Band bottom of a hexagonal array of antidots with plane group p31m

A particle in the infinite continuum has H = −∇²/(4π²) + V. The cell is spanned by two unit vectors 120° apart. With centres in fractional coordinates, V = 6 in discs of radius 0.06 centred at (0, 0.2), (0.2, 0) and (0.8, 0.8); V = 6 in discs of radius 0.09 centred at (0, 1/2), (1/2, 0) and (1/2, 1/2); and V = 0 elsewhere. Bound its least energy E₀.

Bounds are rounded outwards (lower ones down, upper ones up), and each term in a sum's upper bound is rounded up. Percentage widths come from the printed numbers.

The discs fill f = 3×π×0.06²/(√3/2) ≈ 0.039178 and 3×π×0.09²/(√3/2) ≈ 0.08815 of the cell. So ⟨V⟩ ≈ 0.76397, its variance is σ² ≈ 4.000, and 0 ≤ E₀ ≤ 0.764. Wave vectors are listed in the reciprocal basis, so exp(2πi G·r) is periodic for integers G = (h, j), and |G|² = (4/3)[h² + hj + j²]. The ground state is periodic, and every wave but the constant has kinetic energy t = |G|² ≥ 4/3. Temple's bound is ⟨V⟩ − σ²/(4/3 − ⟨V⟩) ≥ −6.27, no better than min V. Capping all those t at 4/3 lowers H to 4/3 + V minus 4/3 times the projector on the constant. So E is a lower bound if 4/3 + V − E is positive, with harmonic mean at least 4/3. At E = 0.141 that mean is 1/(0.039178/(4/3 + 5.859) + 0.08815/(4/3 + 5.859) + 0.872672/(4/3 − 0.141)) ≈ 1.3340.

The Fourier coefficients are V(G) = Σ V f F S, where F = 2J₁(x)/x at x = 2π|G| × radius, and S is the mean of exp(−2πi G·r) over the centres. Let w sum |V(G)|² over a set of equivalent G, so that by Parseval the w total σ². Off the constant, H ≥ t, so by the Schur complement any E below 4/3 with Σ w/(t − E) ≤ ⟨V⟩ − E is a lower bound. Try E = 0.332, with F and w calculated from unrounded values:

G | count | t | x | F | S | w | w/(t − 0.332) ≤
(1, 0) | 6 | 4/3 | 0.44, 0.65 | 0.976, 0.948 | 0.539, −0.333 | 0.01123 | 0.0113
(1, 1) | 6 | 4 | 0.75, 1.13 | 0.931, 0.848 | −0.064 − 0.438i, −0.333 | 0.2155 | 0.0588
(2, 0) | 6 | 16/3 | 0.87, 1.31 | 0.908, 0.801 | −0.206, 1 | 0.8660 | 0.1732
(2, 1) | 12 | 28/3 | 1.15, 1.73 | 0.843, 0.671 | −0.436 − 0.709i, −0.333 | 0.7396 | 0.0822
(3, 0) | 6 | 12 | 1.31, 1.96 | 0.801, 0.591 | −0.206, −0.333 | 0.123 | 0.0106
(2, 2) | 6 | 16 | 1.51, 2.26 | 0.741, 0.483 | −0.436 − 0.709i, 1 | 0.2849 | 0.0182
(3, 1) | 12 | 52/3 | 1.57, 2.35 | 0.722, 0.450 | −0.064 − 0.438i, −0.333 | 0.164 | 0.0097
(4, 0) | 6 | 64/3 | 1.74, 2.61 | 0.666, 0.358 | 0.539, 1 | 0.4497 | 0.0215

The remaining 1.146, or 29% of σ², has t ≥ 76/3 and adds at most 0.0459. The total, 0.4314, is under ⟨V⟩ − E ≥ 0.4319, so E₀ ≥ 0.332, which beats 0.141.

Now keep all waves below t = Λ, and write [g] for a function's matrix in them. Schur's bound subtracts ([V²] − [V]²)/(Λ − E) from [V]. Capping the kinetic energy at Λ replaces [V] by [1/(Λ + V − E)]⁻¹ − Λ + E, since a positive g is at least [1/g]⁻¹. Either way, E is a lower bound if t plus that matrix has no eigenvalue below E.

waves | Λ | Ritz (upper) | Schur | capped | width/(⟨V⟩ − E₀) | time
1 | 4/3 | 0.77 | −0.98 | 0.14 | 247% | 5 ms
7 | 4 | 0.76 | −0.19 | 0.31 | 177% | 6 ms
19 | 28/3 | 0.60 | 0.35 | 0.43 | 67% | 8 ms
73 | 28 | 0.516 | 0.491 | 0.494 | 8.6% | 22 ms
199 | 76 | 0.5103 | 0.5049 | 0.5051 | 2.0% | 0.1 s
595 | 676/3 | 0.5091 | 0.5079 | 0.5079 | 0.47% | 2.1 s

So 0.5079 ≤ E₀ ≤ 0.5091. The table's percentages take ⟨V⟩ − E₀ as 0.25487. From 73 waves on, the width falls about as Λ^−1.4. The Ritz state has kinetic energy 0.17, and 2.3% and 3.3% of its weight in the two sets of discs, which fill 3.9% and 8.8%.

Second-order perturbation theory has Σw/t ≈ 0.0084 + 0.0539 + 0.1624 + 0.0792 + 0.0103 + 0.0178 + 0.0095 + 0.0211, plus at most 0.0453. Its energy, in [0.356, 0.402], is provably too low.

At other strengths:

V scaled by | ⟨V⟩ | capped, one wave | E₀ from 199 waves
−1 | −0.764 | −4.876 | [−1.422, −1.403]
0.25 | 0.191 | 0.092 | [0.1695, 0.1701]
1 | 0.764 | 0.141 | [0.5051, 0.5103]
4 | 3.056 | 0.161 | [0.987, 1.018]